The saturation field of a spin-(1, ½) Heisenberg strip with two sites and one square per cell

Each cell n ∈ ℤ has spins aₙ and bₙ of lengths 1 and ½ (ħ = 1), and

H = H₀ − h Sᶻ_total, with H₀ = Σₙ [aₙ·bₙ + bₙ·aₙ₊₂ + aₙ·aₙ₊₁].

Bracket h_sat, the least h at which the polarized state is a ground state.

Upper bounds are rounded up.

The polarized state has ⟨H₀⟩ = 2 × 1/2 + 1 = 2 per cell. A magnon (one spin lowered by a step) of momentum k costs an eigenvalue of h + T, where the Hermitian matrix T has

T_aa = −3 + 2 cos k, T_bb = −2, T_ab = 0.5√2 (1 + e^(−2ik)).

With u = cos k, det(h + T) = h² + 2uh − 5h − 2u² − 4u + 6. This is h(h − 3) at k = 0 and h² − 7h + 8 at k = π. Over all k, the largest root in h occurs at k = π. Below it a magnon lowers the energy, so h_sat ≥ h₁ = (7 + √17)/2 ≈ 5.56155.

For each spin let ν = s − Sᶻ and β = S⁺/√(2s). Then, summing the quadratic form over sites, H = const + β†(h + T)β + V, with

V = Σₙ [ν(aₙ)ν(bₙ) + ν(bₙ)ν(aₙ₊₂) + ν(aₙ)ν(aₙ₊₁) + (h − 3) ν(aₙ)(ν(aₙ) − 1)/2].

Every part is nonnegative at h₁, so h_sat = h₁ exactly.

For comparison, H is the sum of the translates of

K = a₂·b₂ + b₁·a₃ + a₂·a₃ − h[(1/2) (aᶻ₂ + aᶻ₃ + bᶻ₁ + bᶻ₂)],

whose polarized state lies below all its states with 1, 2, 3 and 4 magnons beyond h ≈ 5.561553, 4.571, 3.609 and 2.285 respectively (no larger number needs more than the highest of these), so h_sat ≤ 5.56156.

With coupling g on aₙ·aₙ₊₁, the cluster b₁…a₄ confirms each h₁ as h_sat to 0.00001:

g | h₁ | reached at
−1 | 3 | k = 0
0.25 | 2 + √2 ≈ 3.4142 | k = π
0.5 | 4 | k = π
1.5 | (9 + √33)/2 ≈ 7.3723 | k = π
2 | (11 + √57)/2 ≈ 9.2749 | k = π
3 | (15 + √129)/2 ≈ 13.1789 | k = π